Two strictly correlated electrons in a power-law dot

In the continuous plane, two electrons have a density ρ ∝ (1 + r²/4)⁻⁵. Pairs at distance d repel with w = exp(−d/2)/d. V is the least mean repulsion of any plan, a joint distribution of the two positions with density ρ.

Bounds on the repulsion are rounded outwards (lower ones down, upper ones up). Gaps come from the printed numbers.

The distance is at most r₁ + r₂, with equality on opposite sides of the centre. Its mean is therefore at most ∫rρ ≈ 1.963, and as w is falling and convex, V ≥ w(∫rρ) ≥ 0.190. Convexity also makes it best to match small radii with large ones, since swapping partners brings two distances closer together whenever one pair has both larger radii. With N(r) the mean number within r, the optimal plan has N(r₁) = t and N(r₂) = 2 − t, for t uniform in (0, 1). The two radii meet at r = 0.870.

To bound its energy, cut t into K equal slices. Since w is convex, a pair's mean repulsion in a slice is at least w at its mean distance (Jensen), and at most the chord of w there, drawn across all distances that the positions' ranges allow (w at the least, if they are unbounded). For K = 5, with the chords from unrounded radii:
t | inner radius | outer radius | mean distance | repulsion ≥ | ≤
0 to 0.2 | 0 to 0.327 | 1.76 to ∞ | 0.215 + 2.28 | 0.115 | 0.235
0.2 to 0.4 | 0.327 to 0.479 | 1.41 to 1.76 | 0.406 + 1.57 | 0.188 | 0.197
0.4 to 0.6 | 0.479 to 0.611 | 1.19 to 1.41 | 0.546 + 1.29 | 0.217 | 0.223
0.6 to 0.8 | 0.611 to 0.738 | 1.01 to 1.19 | 0.674 + 1.10 | 0.232 | 0.237
0.8 to 1 | 0.738 to 0.870 | 0.870 to 1.01 | 0.803 + 0.941 | 0.239 | 0.244

Averaging over the slices, with the last upper bound standing for V in gap/V:
K | V ≥ | V ≤ | gap/V | time
1 | 0.190 | 0.745 | 276% | <0.01 s
2 | 0.195 | 0.333 | 69% | <0.01 s
5 | 0.1982 | 0.2272 | 14% | <0.01 s
20 | 0.2004 | 0.2035 | 1.5% | 0.02 s
100 | 0.200700 | 0.200971 | 0.13% | 0.2 s
500 | 0.2007365 | 0.2007625 | 0.013% | 0.5 s

The dual certificate is the Kantorovich potential u, with u′(r) = w′(r + f), where f is the partner's radius, and u(∞) = 0. Then u(r₁) + u(r₂) − w(d) is greatest on the plan, where it equals 0.548, so V = ∫ρu − 0.548. Uncertified values:
r | N(r) | f | w(r + f) | u(r) | u(f)
0.071 | 0.010 | 3.32 | 0.054 | 0.546 | 0.056
0.16 | 0.050 | 2.46 | 0.103 | 0.540 | 0.111
0.28 | 0.149 | 1.91 | 0.153 | 0.526 | 0.175
0.41 | 0.304 | 1.55 | 0.191 | 0.504 | 0.235
0.51 | 0.445 | 1.35 | 0.212 | 0.483 | 0.277
0.61 | 0.599 | 1.186 | 0.227 | 0.460 | 0.315
0.71 | 0.756 | 1.05 | 0.236 | 0.435 | 0.348
0.8 | 0.895 | 0.943 | 0.240 | 0.412 | 0.375
0.9 | 1.043 | 0.841 | 0.241 | 0.387 | 0.402
1.1 | 1.305 | 0.671 | 0.233 | 0.336 | 0.445
1.4 | 1.594 | 0.483 | 0.207 | 0.266 | 0.489
1.9 | 1.847 | 0.283 | 0.154 | 0.176 | 0.525